Magnetization steps of spins 1/2 on a tube of 3 stacked pentagons

All 15 sites have spin s = 1/2. H = Σ J Sᵢ·Sⱼ over 25 bonds:
J = 1 on the path 1–2–…–5, the path 6–7–…–10, the path 11–12–…–15, 1–5, 1–6, 2–7, 3–8, 4–9, 5–10, 6–10, 6–11, 7–12, 8–13, 9–14, 10–15, 11–15
Bound the lowest energy E(S) of each total spin. With M the total Sᶻ, which M are provably the ground state's in H − hM?

Bounds on E(S) are rounded outwards (lower ones down, upper ones up), and the largest ε is rounded up. Gaps, steps and percentages come from the printed numbers.

The polarized state has E(15/2) = 25×0.25 = 6.25. A magnon Σ uᵢS⁻ᵢ lowers this by ε if εuᵢ = Σⱼ J sⱼ(uᵢ − uⱼ). Here Σⱼ J sⱼ is 1.5 on {1…5,11…15} and 2 on {6…10}, which leads to ε(ε − 1/2)(ε − 3/2)(ε² − (5/2)ε + 5/4)²(ε² − (7/2)ε + 11/4)²(ε² − (11/2)ε + 29/4)² = 0. The largest ε is the top root of ε² − (11/2)ε + 29/4, just under 3.3091 (2-fold). Magnons are bosons whose hard cores and SᶻSᶻ repulsion (J > 0) only raise the energy, so E(15/2 − k) ≥ 6.25 − 3.3091k, and ε is the saturation field.

For S = 5/2, split H − 2M into solvable pieces and their symmetry images, whose minima add up to a lower bound. S(A) sums the spins on the sites A, and a ⊗ b → c gives the sizes of two spins and of their sum. M′ is a piece's own M:
  0.5 S₁·S₂ − 0.5M′ is least at 1/2 ⊗ 1/2 → 0: 0.5×(−0.75) − 0.5×0 = −0.375; likewise S₁·S₅, S₂·S₃, S₃·S₄, S₄·S₅, S₁₁·S₁₂, S₁₁·S₁₅, S₁₂·S₁₃, S₁₃·S₁₄ and S₁₄·S₁₅
  0.5 S(1,7)·S(2,6) − 0.5M′ is least at 1 ⊗ 1 → 0: 0.5×(−2) − 0.5×0 = −1 [10 images]
Bonds in several pieces get their full J: 2×0.5 = 1 on 1–2, 1–6, 6–7 (and bonds equivalent by symmetry). The pieces' fields total 4×0.5 = 2 on every site. The sum is −10×0.375 − 10×1 = −13.75, so at M = S, E(S) ≥ −13.75 + 2S.

A moment bound minimizes ⟨H⟩ requiring only ⟨O†O⟩ ≥ 0 for spin polynomials O of a given degree (at degree 3, scalars and vectors on connected sites), and that S² acts as S(S+1) in the moments used. From degree 2 it also uses two facts about a sector's lowest state: ⟨[H, Sᵢ·Sⱼ×Sₖ]⟩ = 0, and ⟨[O, [H, O]]⟩ ≥ 0 for O = Σ c Sᵢ·Sⱼ. At S = 5/2 the sizes are 10 (<0.1 s), 251 (0.5 s) and 967 (2 s) moments. Certified bounds on E(S), with the pieces retuned for each S:
S | multiplets | magnons ≥ | pieces ≥ | degree 1 ≥ | degree 2 ≥ | degree 3 ≥ | trial ≤
13/2 | 14 | 2.940 | 2.750 | −6.679 | 2.934 | 2.940 | 2.941
11/2 | 90 | −0.369 | −0.750 | −9.341 | −0.260 | −0.158 | −0.023
9/2 | 350 | −3.678 | −4.250 | −11.584 | −2.954 | −2.792 | −2.514
7/2 | 910 | −6.987 | −6.750 | −13.413 | −5.157 | −4.993 | −4.619
5/2 | 1638 | −10.296 | −8.750 | −14.832 | −6.876 | −6.730 | −6.467
3/2 | 2002 | −13.605 | −10.000 | −15.844 | −8.081 | −7.927 | −7.616
1/2 | 1430 | −16.914 | −10.000 | −16.450 | −8.728 | −8.567 | −8.464

Relative to the spectrum's width, about 6.25 + 8.464 = 14.714, the worst gaps to the trial energies are 57% for magnons (at S = 1/2), 16% for pieces (at S = 3/2), 65% for degree 1 (at S = 13/2), 3.7% for degree 2 (at S = 7/2) and 2.5% for degree 3 (at S = 7/2).

M = S is lowest wherever its trial energy − hS is below the lower bound − hS′ of every other spin S′. That proves these steps below saturation:
  M = 1/2 between h = 0 and −7.927 + 8.464 = 0.537
  M = 5/2 between h = −6.467 + 7.927 = 1.46 and −4.993 + 6.467 = 1.474
  M = 11/2 between h = −0.023 + 2.792 = 2.769 and 2.94 + 0.023 = 2.963
  M = 13/2 between h = 2.941 + 0.158 = 3.099 and 6.25 − 2.941 = 3.309
The widest of these, at 1/15 of the full M, spans 16% of the saturation field. The table leaves M = 3/2, 7/2 and 9/2 undecided.